Building a superpotential for the Morse potential in two dimensions, one function at a time

In the continuum in two dimensions, H = −∇² + V(r) (ħ = 1, mass ½), with V(r) = 80(12e^(−2r) − 2e^(−r)). Bound the lowest level E with m = 0 and with |m| = 2 by factorizing H. Errors are relative to the binding energy.

Bounds are rounded outwards (lower ones down, upper ones up). Errors come from the printed numbers, unless stated otherwise.

For m = 0 and any φ(r), let A = d/dr − 1/(2r) + φ. On reduced radial functions H = A†A + L, where L = V + φ′ + φ/r − φ², so E ≥ inf L (Barta), as A†A ≥ 0. If the solution of Au = 0 has a finite norm and energy, it gives the upper bound ⟨L⟩. Maximizing inf L is a convex problem. Of 27 candidate terms, each step adds the one that does best and can be rounded and proved in interval arithmetic, with near ties going to the shorter formula. A few of the others, picked by rank, are compared with it, using unrounded and uncertified optima. The tables give each step's bounds, L at a few radii, and the time to round and prove the lower bound. Errors are measured from the middle of the node count's interval.

1. Alone, r e^(−2r) leaves an error of 45%. Using r/√(100 + r²) instead would make it 1.1 times as large, and using r/(100 + r²) instead would make it 1.1 times as large. With φ = −33r e^(−2r), L = −160e^(−r) + 894e^(−2r) + 66r e^(−2r) − 1089r²e^(−4r) ≥ −6.32, tightest at r ≈ 2.5.
2. Adding r/(100 + r²) removes 82% of the error. That gain would be 99.7% as large with r e^(−0.01r²), 82% with 1/(10 + r) and under 1% with 1/r. With φ = −67r e^(−2r) + 42r/(100 + r²), L = 84/(100 + r²) − 160e^(−r) − 1848r²/(100 + r²)² + 826e^(−2r) + 134r e^(−2r) + 5628r²e^(−2r)/(100 + r²) − 4489r²e^(−4r) ≥ −4.73, tightest at r ≈ 2.8. Here u = √r (100 + r²)⁻²¹ exp(−16.75e^(−2r) − 33.5r e^(−2r)).
3. Adding e^(−2r) removes 53% of the error. That gain would be 71% as large with r e^(−0.25r²), under 1% with a constant and under 1% with 1/r. With φ = −95r e^(−2r) + 43.5r/(100 + r²) + 42.4e^(−2r), L = 87/(100 + r²) − 160e^(−r) − 1979.25r²/(100 + r²)² + 42.4e^(−2r)/r + 685.2e^(−2r) + 190r e^(−2r) − 3688.8r e^(−2r)/(100 + r²) + 8265r²e^(−2r)/(100 + r²) − 1797.76e^(−4r) + 8056r e^(−4r) − 9025r²e^(−4r) ≥ −4.54, tightest at r ≈ 1.7, 2.7 and 10.

A validated node count gives −4.3694 < E < −4.3693.
step | lower | error | upper | error | L(2) | L(2.3) | L(2.8) | L(3.4) | L(4) | time
1 | −6.32 | 45% | u ∉ L² | – | −4.32 | −6.11 | −5.86 | −4.11 | −2.54 | 20 ms
2 | −4.73 | 8.3% | −4.346 | 0.53% | −3.55 | −4.28 | −4.72 | −4.29 | −3.69 | 60 ms
3 | −4.54 | 3.9% | −4.310 | 1.4% | −4.44 | −4.46 | −4.52 | −4.17 | −3.72 | 0.1 s

Refitting without one term multiplies the final unrounded error by 13 (r e^(−2r)), 12 (r/(100 + r²)) and 2.1 (e^(−2r)).

For |m| = 2, L = V + φ′ + 5φ/r − φ².

1. Alone, r/(100 + r²) leaves an error of 39%. Using r e^(−0.01r²) instead would make it about the same, and using r/√(25 + r²) instead would make it about the same. With φ = 47r/(100 + r²), L = 282/(100 + r²) − 160e^(−r) − 2303r²/(100 + r²)² + 960e^(−2r) ≥ −5.32, tightest at r ≈ 2.6. Here u = r^(5/2) (100 + r²)^(−47/2).
2. Adding r e^(−0.25r²) removes 24% of the error. That gain would be 69% as large with r e^(−r). With φ = 49r/(100 + r²) − r e^(−0.25r²), L = 294/(100 + r²) − 160e^(−r) − 2499r²/(100 + r²)² − 6e^(−0.25r²) + 0.5r²e^(−0.25r²) + 960e^(−2r) + 98r²e^(−0.25r²)/(100 + r²) − r²e^(−0.5r²) ≥ −4.96, tightest at r ≈ 2.5 and 11. Here u = r^(5/2) (100 + r²)^(−49/2) exp(−2e^(−0.25r²)).
3. Adding r/(25 + r²) removes 76% of the error. That gain would be 99% as large with r e^(−0.5r). With φ = −125r/(100 + r²) − 3.4r e^(−0.25r²) + 66.6r/(25 + r²), φ′ = 125(10 + r)(r − 10)/(100 + r²)² + 1.7(r² − 2)e^(−0.25r²) − 66.6(5 + r)(r − 5)/(25 + r²)² and L ≥ −4.1, tightest at r ≈ 2.4 and 3.6.

A validated node count gives −3.824 < E < −3.823.
step | lower | error | upper | error | L(2) | L(2.3) | L(2.8) | L(3.4) | L(5) | time
1 | −5.32 | 39% | 0.83 | 122% | −2.21 | −4.81 | −5.12 | −3.88 | −2.46 | 30 ms
2 | −4.96 | 30% | −3.10 | 19% | −2.79 | −4.75 | −4.58 | −3.44 | −2.63 | 50 ms
3 | −4.1 | 7.2% | u ∉ L² | – | −3.14 | −4.07 | −3.95 | −4.06 | −2.58 | 0.1 s

At step 3 the dual optimum (uncertified), the lowest-energy distribution that these terms can't rule out, puts probabilities 0.625, 0.370 and 0.005 at r ≈ 2.38, 3.59 and 17.6. Its ⟨r⟩ ≈ 2.90 and ⟨V⟩ ≈ −5.48 compare with the true 2.88 and −5.32.

These factorizations alone put the excitation energy between 0.2 and 1.5.